BN¹¹⁺ at a bond length of 0.8, lowest π state: bounding the mean inverse distance from the nucleus of charge 7 from both sides by a moment bootstrap

An electron moves around two fixed nuclei on the z axis: A, of charge 7, at z = −0.4, and B, of charge 5, at z = 0.4. Its distances are a from A and b from B. E is the lowest level with angular momentum 1 about the z axis. In atomic units, without the constant Coulomb energy between A and B,
  H = −∇²/2 + V, with V = −7/a − 5/b.
Take it as known from a trial state that E ≤ −11.99321. The trial state's other means are not bounds, however. The task is to bound the mean inverse distance from the nucleus of charge 7 in the exact state, without a basis set.

The configurations are |a − b| ≤ 0.8 ≤ a + b. Let c = (a² + b² − 0.64)/(2ab), the cosine of the angle between the directions to A and B. The lowest state is unique and has no nodes beyond those that its symmetry forces, so it is χ times a function of a and b, where χ = x + iy. As ∇²χ = 0, ∇²(χf) = χΔf, where Δf = ∇²f + 2∇χ·∇f/χ. Then
  |∇a|² = 1, |∇b|² = 1, ∇a·∇b = c, Δa = 4/a, Δb = 4/b.
The quantity to bound is the mean of O = 1/a. In the trial state, which comes from a large variational calculation, this mean is about 1.811 (computed).

Let ψ be the lowest state, ⟨X⟩ the mean of X with weight |ψ|², and g = ∇ ln(ψ/χ). For any function f, ⟨f(H − E)⟩ = 0, which after integrating by parts reads
  ⟨f|g|²/2 + f(V − E) − Δf/4⟩ = 0.
For any vector field Y, integrating by parts gives
  ⟨Y·g + div Y/2⟩ = 0,
where div includes the weight |χ|², so that div(h∇v) = ∇h·∇v + hΔv. Here Y and ∇f must stay bounded near the charges, have no jumps, and grow at most like a power, so that no boundary term is left. The bootstrap keeps a few of these identities, forgets that they come from a wave function, and allows any probability distribution of the configuration and of g that satisfies them. The bound is the most extreme mean of any allowed distribution. An identity that this distribution already satisfies can't improve it alone. One that it violates may not either, if other distributions tie with it. To prove a bound, add the identities with multipliers, so that f and Y become sums. Completing the square in g gives
  ⟨f(V − E) − Δf/4 + div Y/2 − |Y|²/(2f)⟩ ≤ 0, provided that f ≥ 0.
As f ≥ 0, this stays true with E raised to −11.99321. Call the function in these brackets U. Then if O + U ≥ C everywhere, ⟨O⟩ ≥ C, and if O − U ≤ C everywhere, ⟨O⟩ ≤ C. “Proved” means that this was verified rigorously for all configurations by Bernstein subdivision. Proved bounds are rounded outwards. Limits are for ε → 0⁺, and a vanishing probability can still add to a mean that is large there. The distributions are rounded, so they meet even the kept identities only to within about 3% of their terms.

Each round scans a list of 26 simple identities (27 for the upper bound) for single additions, taking each f with its matching Y. It also looks for groups, by adding all the identities up to some degree and, if they gain, dropping the least useful in turn. It sets aside additions that gain too little, are numerically doubtful, or would bring more than 6 new identities or 14 in all. Of the rest it keeps the one with the largest estimate of ln(old gap/new gap)/(n + 1), even if another has a better bound. Here n is the number of identities added, and the gap is to the trial state's mean of O. Any other additions shown are picked afterwards, and only if their bounds are worse and don't nearly tie. The tests on the distributions also come afterwards, and play no part in the choice.

First the lower bound. Start with (1), (2) and (3):
  (1) f = 1: ⟨|g|²⟩/2 − 7⟨1/a⟩ − 5⟨1/b⟩ − E = 0.
  (2) Y = ∇a: ⟨∇a·g⟩ + 2⟨1/a⟩ = 0.
  (3) Y = ∇b: ⟨∇b·g⟩ + 2⟨1/b⟩ = 0.
With f = 0.144 and Y = 0.004∇a + 0.36∇b, ⟨O⟩ ≥ 1.26 is proved.
The allowed distribution with the smallest ⟨O⟩ is about this one (computed), which no wave function has:
  probability 1 at a = 1, b = 1.8 (on the axis, on the side of A), with g = −0.028∇a − 2.5∇b
  probability 0.71ε at a = 0.8 + ε, b = ε (at B), with g = −0.028∇a − 2.5∇b
  probability 0.27ε at a = ε, b = 0.8 + ε (at A), with g = −0.028∇a − 2.5∇b

Round 1. Some of the candidate identities, tested on this distribution with E = −11.99321:
  (4) f = a²: ⟨a²|g|²⟩/2 − 5/2 − 5⟨a²/b⟩ − 7⟨a⟩ − E⟨a²⟩ = 0.
    Here the left side is 3.2 − 2.5 − 5.0 − 7.0 + 12.0 ≈ 0.7.
  (5) Y = a²∇a: ⟨a²∇a·g⟩ + 3⟨a⟩ = 0.
    Here the left side is −2.53 + 3.00 ≈ 0.47.
  (6) Y = a²∇b: ⟨a²∇b·g⟩ + 2⟨a²/b⟩ + ⟨ac⟩ = 0.
    Here the left side is −2.53 + 2.02 + 1.00 ≈ 0.49.
  (7) Y = b∇b: ⟨b∇b·g⟩ + 5/2 = 0.
    Here the left side is −4.55 + 2.50 ≈ −2.05.
  (8) f = a: ⟨a|g|²⟩/2 − ⟨1/a⟩ − 7 − 5⟨a/b⟩ − E⟨a⟩ = 0.
    Here the left side is 3.2 − 1.3 − 7.0 − 5.6 + 12.0 ≈ 1.3.
  (9) Y = a∇b: ⟨a∇b·g⟩ + 2⟨a/b⟩ + ⟨c⟩/2 = 0.
    Here the left side is −2.53 + 2.25 + 0.50 ≈ 0.22.
  (10) f = b: ⟨b|g|²⟩/2 − ⟨1/b⟩ − 5 − 7⟨b/a⟩ − E⟨b⟩ = 0.
    Here the left side is 5.8 − 1.3 − 5.0 − 14.1 + 21.6 ≈ 7.0.
  (11) Y = b∇a: ⟨b∇a·g⟩ + 2⟨b/a⟩ + ⟨c⟩/2 = 0.
    Here the left side is −4.55 + 4.03 + 0.50 ≈ −0.02.
Adding identities to those kept so far would give (computed):
  (4), (5) and (6): ⟨O⟩ ≥ 1.38
  (7), (8) and (9): ⟨O⟩ ≥ 1.56
  (7), (10) and (11): ⟨O⟩ ≥ 1.29
Keep (7), (8) and (9). Leaving one of them out would give, for example (computed):
  (7) and (8) alone: no gain (meaning under about 1% of what is left to gain)
  (8) and (9) alone: ⟨O⟩ ≥ 1.31
With f = 0.252 + 0.24a and Y = 0.86∇a + (0.07 + 1.3a − 0.2b)∇b, ⟨O⟩ ≥ 1.55 is proved.
The allowed distribution with the smallest ⟨O⟩ is about this one (computed), which no wave function has:
  probability 0.766 at a = 0.606, b = 0.939 (on the side of A), with g = −2.16∇a − 1.69∇b
  probability 0.16 at a = 1.5, b = 0.7 (on the axis, on the side of B), with g = −1.41∇a − 3.07∇b
  probability 0.074 at a = 0.4, b = 0.4 (between A and B, in the midplane), with g = −2.47∇a − 1.47∇b
  probability 0.18ε at a = 0.8 + ε, b = ε (at B), with g = −1.94∇a − 2.5∇b

Round 2. Some of the candidate identities, tested on this distribution with E = −11.99321:
  (12) Y = a∇a: ⟨a∇a·g⟩ + 5/2 = 0.
    Here the left side is −2.53 + 2.50 ≈ −0.03.
  (13) f = b²: ⟨b²|g|²⟩/2 − 5/2 − 7⟨b²/a⟩ − 5⟨b⟩ − E⟨b²⟩ = 0.
    Here the left side is 4.65 − 2.50 − 8.37 − 4.30 + 9.18 ≈ −1.34.
  (14) Y = b²∇a: ⟨b²∇a·g⟩ + 2⟨b²/a⟩ + ⟨bc⟩ = 0.
    Here the left side is −2.43 + 2.39 + 0.47 ≈ 0.43.
  (15) Y = b²∇b: ⟨b²∇b·g⟩ + 3⟨b⟩ = 0.
    Here the left side is −2.26 + 2.58 ≈ 0.32.
  (11) as above.
    Here the left side is −2.74 + 2.67 + 0.25 ≈ 0.18.
  (16) f = a³: ⟨a³|g|²⟩/2 − 9⟨a⟩/2 − 5⟨a³/b⟩ − 7⟨a²⟩ − E⟨a³⟩ = 0.
    Here the left side is 6.40 − 3.30 − 5.28 − 4.57 + 8.58 ≈ 1.83.
  (17) Y = a³∇a: ⟨a³∇a·g⟩ + 7⟨a²⟩/2 = 0.
    Here the left side is −2.95 + 2.29 ≈ −0.66.
  (18) Y = a³∇b: ⟨a³∇b·g⟩ + 2⟨a³/b⟩ + 3⟨a²c⟩/2 = 0.
    Here the left side is −2.90 + 2.11 + 0.75 ≈ −0.04.
  (10) as above.
    Here the left side is 5.2 − 1.4 − 5.0 − 9.3 + 10.3 ≈ −0.2.
Adding identities to those kept so far would give (computed):
  (12): no gain
  (13), (14) and (15): ⟨O⟩ ≥ 1.600
  (11): ⟨O⟩ ≥ 1.592
  (16), (17) and (18): ⟨O⟩ ≥ 1.640
  (10) and (11): ⟨O⟩ ≥ 1.610
Keep (16), (17) and (18). Leaving one of them out would give, for example (computed):
  (16) and (18) alone: ⟨O⟩ ≥ 1.617
  (16) and (17) alone: ⟨O⟩ ≥ 1.571
With f = 0.486 + 0.023a + 0.205a³ and Y = (1.23 + 0.3a³)∇a + (0.45 + 0.9a − 0.33b + 0.7a³)∇b, ⟨O⟩ ≥ 1.633 is proved.
The allowed distribution with the smallest ⟨O⟩ is about this one (computed), which no wave function has:
  probability 0.622 at a = 0.866, b = 0.915 (on the side of A), with g = −2.23∇a − 2.16∇b
  probability 0.35 at a = 0.39, b = 0.77 (on the side of A), with g = −2.46∇a − 1.16∇b
  probability 0.028 at a = 1.4, b = 0.6 (on the axis, on the side of B), with g = −1.9∇a − 3.18∇b
  probability 0.25ε at a = 0.8 + ε, b = ε (at B), with g = −2.27∇a − 2.51∇b
  probability 0.027ε³ at a = 1/ε, b = 1/ε + 0.8 (far away, on the axis, on the side of A), with g = −1.46∇a − 3.41∇b

Round 3. Some of the candidate identities, tested on this distribution with E = −11.99321:
  (19) f = ab: ⟨ab|g|²⟩/2 − ⟨a/b⟩ − ⟨b/a⟩ − 5⟨a⟩ − 7⟨b⟩ − ⟨c⟩/2 − E⟨ab⟩ = 0.
    Here the left side is 4.54 − 1.03 − 1.36 − 3.57 − 5.99 − 0.23 + 7.45 ≈ −0.19.
  (20) Y = ab∇a: ⟨ab∇a·g⟩ + 5⟨b⟩/2 + ⟨ac⟩/2 = 0.
    Here the left side is −2.13 + 2.14 + 0.19 ≈ 0.20.
  (21) Y = ab∇b: ⟨ab∇b·g⟩ + 5⟨a⟩/2 + ⟨bc⟩/2 = 0.
    Here the left side is −2.01 + 1.79 + 0.20 ≈ −0.02.
  (10) as above.
    Here the left side is 5.7 − 1.4 − 5.0 − 9.5 + 10.3 ≈ 0.1.
  (11) as above.
    Here the left side is −2.81 + 2.72 + 0.23 ≈ 0.14.
Adding identities to those kept so far would give (computed):
  (19), (20) and (21): ⟨O⟩ ≥ 1.764
  (20): ⟨O⟩ ≥ 1.655
  (10) and (11): ⟨O⟩ ≥ 1.698
Keep (19), (20) and (21). Leaving one of them out would give, for example (computed):
  (19) and (20) alone: ⟨O⟩ ≥ 1.705
  (19) and (21) alone: ⟨O⟩ ≥ 1.675
With f = 0.7344 + 0.587a − 0.06ab + 0.14a³ and Y = (2.433 + 1.5ab + 0.04a³)∇a + (0.458 + 3.1a + 0.03b − 1.7ab + 0.6a³)∇b, ⟨O⟩ ≥ 1.762 is proved.
The allowed distribution with the smallest ⟨O⟩ is left out, because once rounded it would make an addition that gains look useless.

Round 4. Adding identities to those kept so far would give (computed):
  (12): ⟨O⟩ ≥ 1.772
  (6) and (12): ⟨O⟩ ≥ 1.777
  (5): ⟨O⟩ ≥ 1.766
  (10) and (11): ⟨O⟩ ≥ 1.773
  (6): ⟨O⟩ ≥ 1.766
Keep (6) and (12). With f = 0.3207 + 0.837a − 0.08ab + 0.088a³ and Y = (1.055 + 1.6a + 0.9ab − 0.3a³)∇a + (0.218 + 2.26a + 0.09b + 0.3a² − 1.4ab + 0.7a³)∇b, ⟨O⟩ ≥ 1.775 is proved.

Now the upper bound. Start with (1), (2) and (3).
With f = 0.16 and Y = 1.06∇a + 0.4∇b, ⟨O⟩ ≤ 4.8 is proved.
The allowed distribution with the largest ⟨O⟩ is about this one (computed), which no wave function has:
  probability 1 at a = 1, b = 1.8 (on the axis, on the side of A), with g = −6.63∇a − 2.5∇b
  probability 4.2ε at a = 0.8 + ε, b = ε (at B), with g = −6.63∇a − 2.5∇b
  probability 3.7ε at a = ε, b = 0.8 + ε (at A), with g = −6.63∇a − 2.5∇b

Round 1. Some of the candidate identities, tested on this distribution with E = −11.99321:
  (10) as above.
    Here the left side is 75.0 − 4.8 − 5.0 − 33.3 + 21.6 ≈ 53.5.
  (12) as above.
    Here the left side is −9.13 + 2.50 ≈ −6.63.
  (8) as above.
    Here the left side is 41.7 − 4.7 − 7.0 − 19.6 + 12.0 ≈ 22.4.
  (9) as above.
    Here the left side is −9.13 + 7.83 + 0.50 ≈ −0.80.
  (11) as above.
    Here the left side is −16.4 + 9.5 + 0.5 ≈ −6.4.
  (7) as above.
    Here the left side is −16.4 + 2.5 ≈ −13.9.
Adding identities to those kept so far would give (computed):
  (8), (9) and (12): ⟨O⟩ ≤ 2.83
  (7), (10) and (11): ⟨O⟩ ≤ 2.84
  (10), (11) and (12): ⟨O⟩ ≤ 2.14
Keep (10), (11) and (12). Leaving one of them out would give, for example (computed):
  (10) and (12) alone: ⟨O⟩ ≤ 4.48
  (10) and (11) alone: ⟨O⟩ ≤ 2.91
With f = 0.095 + 0.57b and Y = (0.03 − 0.25a + 3b)∇a + 0.78∇b, ⟨O⟩ ≤ 2.16 is proved.
The allowed distribution with the largest ⟨O⟩ is about this one (computed), which no wave function has:
  probability 0.518 at a = 0.415, b = 0.936 (on the side of A), with g = −4.35∇a − 1.2∇b
  probability 0.36 at a = 0.803, b = 0.455 (on the side of B), with g = −3.37∇a − 2.2∇b
  probability 0.059 at a = 1, b = 1.8 (on the axis, on the side of A), with g = −4.62∇a − 0.7∇b
  probability 0.056 at a = 0.6, b = 0.2 (between A and B, on the side of B), with g = −2.3∇a − 3.73∇b
  probability 0.007 at a = 0.025, b = 0.775 (between A and B, on the side of A), with g = −4.38∇a − 1.45∇b

Round 2. Some of the candidate identities, tested on this distribution with E = −11.99321:
  (9) as above.
    Here the left side is −2.03 + 2.13 + 0.19 ≈ 0.29.
  (8) as above.
    Here the left side is 6.61 − 2.13 − 7.00 − 5.33 + 7.16 ≈ −0.69.
  (7) as above.
    Here the left side is −2.78 + 2.50 ≈ −0.28.
  (19) as above.
    Here the left side is 5.46 − 1.07 − 1.71 − 2.98 − 5.40 − 0.19 + 5.35 ≈ −0.54.
  (20) as above.
    Here the left side is −2.09 + 1.93 + 0.11 ≈ −0.05.
  (21) as above.
    Here the left side is −1.69 + 1.49 + 0.20 ≈ 0.00.
Adding identities to those kept so far would give (computed):
  (9): ⟨O⟩ ≤ 2.10
  (7) and (8): ⟨O⟩ ≤ 2.04
  (19), (20) and (21): no gain
Keep (7) and (8). Leaving one of them out would give, for example (computed):
  (8) alone: ⟨O⟩ ≤ 2.08
  (7) alone: ⟨O⟩ ≤ 2.11
With f = 0.57 − 0.37a + 0.391b and Y = (1.72 − 1.8a + 2.2b)∇a + (1.13 − 0.3b)∇b, ⟨O⟩ ≤ 2.05 is proved.
The allowed distribution with the largest ⟨O⟩ is about this one (computed), which no wave function has:
  probability 0.52 at a = 0.38, b = 0.92 (on the side of A), with g = −3.88∇a − 1.1∇b
  probability 0.48 at a = 0.724, b = 0.566 (on the side of B), with g = −3.18∇a − 1.83∇b
  probability 0.054ε at a = 1/ε + 0.8, b = 1/ε (far away, on the axis, on the side of B), with g = −19∇a + 14.3∇b

Round 3. Some of the candidate identities, tested on this distribution with E = −11.99321:
  (4) as above.
    Here the left side tends to +∞.
  (5) as above.
    Here the left side tends to −∞.
  (6) as above.
    Here the left side tends to −∞.
  (9) as above.
    Here the left side is −1.77 + 1.66 + 0.19 ≈ 0.08.
  (19) as above.
    Here the left side tends to +∞.
  (20) as above.
    Here the left side tends to −∞.
  (21) as above.
    Here the left side tends to −∞.
Adding identities to those kept so far would give (computed):
  (4), (5) and (6): ⟨O⟩ ≤ 1.881
  (9): no gain
  (19), (20) and (21): ⟨O⟩ ≤ 1.891
Keep (4), (5) and (6). Leaving one of them out would give, for example (computed):
  (4) and (6) alone: ⟨O⟩ ≤ 1.934
  (4) and (5) alone: ⟨O⟩ ≤ 1.884
With f = 1.2645 − 1.45a + 0.212b + 0.51a² and Y = (3.57 − 5.28a + 1.6b + 2a²)∇a + (1.44 − 0.5b − 0.2a²)∇b, ⟨O⟩ ≤ 1.884 is proved.
The allowed distribution with the largest ⟨O⟩ is about this one (computed), which no wave function has:
  probability 0.409 at a = 0.391, b = 0.86 (on the side of A), with g = −3.33∇a − 1.02∇b
  probability 0.38 at a = 0.93, b = 1.06 (on the side of A), with g = −3.58∇a − 1.27∇b
  probability 0.18 at a = 0.66, b = 0.36 (on the side of B), with g = −2.53∇a − 1.94∇b
  probability 0.026 at a = 0.17, b = 0.97 (on the axis, on the side of A), with g = −3.46∇a − 0.77∇b
  probability 0.005 at a = 1.4, b = 0.6 (on the axis, on the side of B), with g = −2.93∇a − 2.07∇b

Round 4. Some of the candidate identities, tested on this distribution with E = −11.99321:
  (19) as above.
    Here the left side is 5.15 − 0.87 − 1.58 − 3.22 − 5.93 − 0.21 + 6.76 ≈ 0.10.
  (20) as above.
    Here the left side is −2.31 + 2.12 + 0.15 ≈ −0.04.
  (14) as above.
    Here the left side is −3.19 + 2.83 + 0.43 ≈ 0.07.
  (15) as above.
    Here the left side is −2.42 + 2.54 ≈ 0.12.
  (21) as above.
    Here the left side is −1.81 + 1.61 + 0.21 ≈ 0.01.
  (9) as above.
    Here the left side is −1.91 + 1.73 + 0.21 ≈ 0.03.
Adding identities to those kept so far would give (computed):
  (14): ⟨O⟩ ≤ 1.879
  (15): ⟨O⟩ ≤ 1.878
  (9): ⟨O⟩ ≤ 1.871
  (19), (20) and (21): ⟨O⟩ ≤ 1.855
Keep (19), (20) and (21). Leaving one of them out would give, for example (computed):
  (19) and (20) alone: ⟨O⟩ ≤ 1.856
  (19) and (21) alone: ⟨O⟩ ≤ 1.873
With f = 1.018 − 1.2a + 0.415b + 0.38a² − 0.19ab and Y = (2.845 − 4.25a + 2.2b + 1.6a² − ab)∇a + (1.25 − 0.3b − 0.4a² + 0.1ab)∇b, ⟨O⟩ ≤ 1.858 is proved.

Together, 1.775 ≤ ⟨O⟩ ≤ 1.858.